A trapped atom with Weyl spin–orbit coupling

A spin-½ particle in three continuum dimensions has H = ½p² + ½r² + σ·p, with Pauli matrices σ and ħ = m = 1. Enclose E, the second level of total angular momentum J = 5/2.

Bounds, including intermediate ones, are rounded outwards (lower ones down, upper ones up). Relative gaps and percentages come from the printed numbers.

The oscillator states (n, ℓ) in this sector have ℓ = 2 or 3, and energy 2n + ℓ + 3/2. The term in σ·p joins (n, 2) to (n, 3), with the squared element (n + 7/2), and (n, 3) to (n + 1, 2), with (n + 1). The sector is a chain with energies aᵢ and bonds bᵢ from i to i + 1:
i | n, ℓ | aᵢ | bᵢ²
0 | 0, 2 | 3.5 | 3.5
1 | 0, 3 | 4.5 | 1
2 | 1, 2 | 5.5 | 4.5
3 | 1, 3 | 6.5 | 2
4 | 2, 2 | 7.5 | 5.5
5 | 2, 3 | 8.5 | 3
6 | 3, 2 | 9.5 | 6.5
7 | 3, 3 | 10.5 | 4
8 | 4, 2 | 11.5 | 7.5
9 | 4, 3 | 12.5 | 5
10 | 5, 2 | 13.5 | 8.5
11 | 5, 3 | 14.5 | 6

Cutting the chain gives upper bounds. For lower bounds, Cauchy–Schwarz trades each bond b of the tail for shifts −w and −b²/w of its two sites. If the tail then stays above ε, there are at most as many levels below ε as negative pivots dᵢ = aᵢ − ε − bᵢ²/dᵢ₊₁.

Keep 5 sites, with w alternating between 1.3 and 0.64 from b₄ on. Site 5 becomes 8.5 − 0.64 − 5.5/1.3 ≥ 3.629, and site 6 becomes 9.5 − 1.3 − 3/0.64 ≥ 3.512. Every two sites these rise by 1.2 and 0.44. At ε = 3.503:
  d₄ = 3.997 − 1.3 ≈ 2.697
  d₃ = 2.997 − 2/2.697 ≈ 2.2554353
  d₂ = 1.997 − 4.5/2.2554353 ≈ 0.0018197
  d₁ = 0.997 − 1/0.0018197 ≈ −549
  d₀ = −0.003 + 3.5/549 ≈ 0.0034
With one negative pivot, E ≥ 3.503. The plain cut at ε = 3.595 has
  d₄ = 3.905
  d₃ = 2.905 − 2/3.905 ≈ 2.3928
  d₂ = 1.905 − 4.5/2.3928 ≈ 0.0244
  d₁ = 0.905 − 1/0.0244 ≈ −40.1
  d₀ = −0.095 + 3.5/40.1 ≈ −0.0077
With two negative pivots, E ≤ 3.595.

Keep 10 sites, with w alternating between 0.55 and 0.82 from b₉ on. Site 10 becomes 13.5 − 0.82 − 5/0.55 ≥ 3.5890909, and site 11 becomes 14.5 − 0.55 − 8.5/0.82 ≥ 3.5841463. Every two sites these rise by 0.18 and 0.78. At ε = 3.5080708:
  d₉ = 8.9919292 − 0.55 ≈ 8.4419292
  d₈ = 7.9919292 − 7.5/8.4419292 ≈ 7.10350668
  d₇ = 6.9919292 − 4/7.10350668 ≈ 6.42882703
  d₆ = 5.9919292 − 6.5/6.42882703 ≈ 4.98085829
  d₅ = 4.9919292 − 3/4.98085829 ≈ 4.3896233673
  d₄ = 3.9919292 − 5.5/4.3896233673 ≈ 2.7389743244
  d₃ = 2.9919292 − 2/2.7389743244 ≈ 2.2617288538
  d₂ = 1.9919292 − 4.5/2.2617288538 ≈ 0.0023007826
  d₁ = 0.9919292 − 1/0.0023007826 ≈ −433.6428
  d₀ = −0.0080708 + 3.5/433.6428 ≈ 0.00000036
With one negative pivot, E ≥ 3.5080708. The plain cut at ε = 3.5080731 has
  d₉ = 8.9919269
  d₈ = 7.9919269 − 7.5/8.9919269 ≈ 7.157845386281
  d₇ = 6.9919269 − 4/7.157845386281 ≈ 6.4330995177173
  d₆ = 5.9919269 − 6.5/6.4330995177173 ≈ 4.9815274833427
  d₅ = 4.9919269 − 3/4.9815274833427 ≈ 4.38970197801945
  d₄ = 3.9919269 − 5.5/4.38970197801945 ≈ 2.73899446232197
  d₃ = 2.9919269 − 2/2.73899446232197 ≈ 2.26173192242253
  d₂ = 1.9919269 − 4.5/2.26173192242253 ≈ 0.0023011820325
  d₁ = 0.9919269 − 1/0.0023011820325 ≈ −433.5673
  d₀ = −0.0080731 + 3.5/433.5673 ≈ −0.00000054
With two negative pivots, E ≤ 3.5080731.

In exact arithmetic, with gaps relative to the oscillator energy 1:
sites | first w | lower | upper | relative gap | seconds
2 | 1.2 | 2.7 | 6.0 | 3.3 | 0.02
3 | 2.2 | 3.2 | 5.0 | 1.8 | 0.03
4 | 0.74 | 3.49 | 3.78 | 0.29 | 0.03
5 | 1.3 | 3.503 | 3.595 | 0.092 | 0.03
6 | 0.63 | 3.507 | 3.522 | 0.015 | 0.03
8 | 0.57 | 3.50806 | 3.50834 | 2.8e-4 | 0.03
10 | 0.55 | 3.5080708 | 3.5080731 | 2.3e-6 | 0.04
12 | 0.54 | 3.508070863 | 3.508070874 | 1.1e-8 | 0.04

The eigenstate's weights on sites 0 to 9 are about 0.1149, 2.1e-6, 0.4040, 0.3554, 0.0948, 0.0270, 0.0033, 5.1e-4, 4.1e-5 and 4.3e-6 (uncertified). Second-order perturbation theory from site 1 gives 4.5 + 3.5/1 − 1/1 ≈ 7.000, which is above the best upper bound by 349% of 1.

The lowest level at four values of J:
J | without σ·p | lower | upper
1/2 | 1.5 | 0.52313 | 0.52314
3/2 | 2.5 | 1.18471 | 1.18472
5/2 | 3.5 | 1.90621 | 1.90623
7/2 | 4.5 | 2.66368 | 2.66369
Of these, J = 1/2 is the lowest.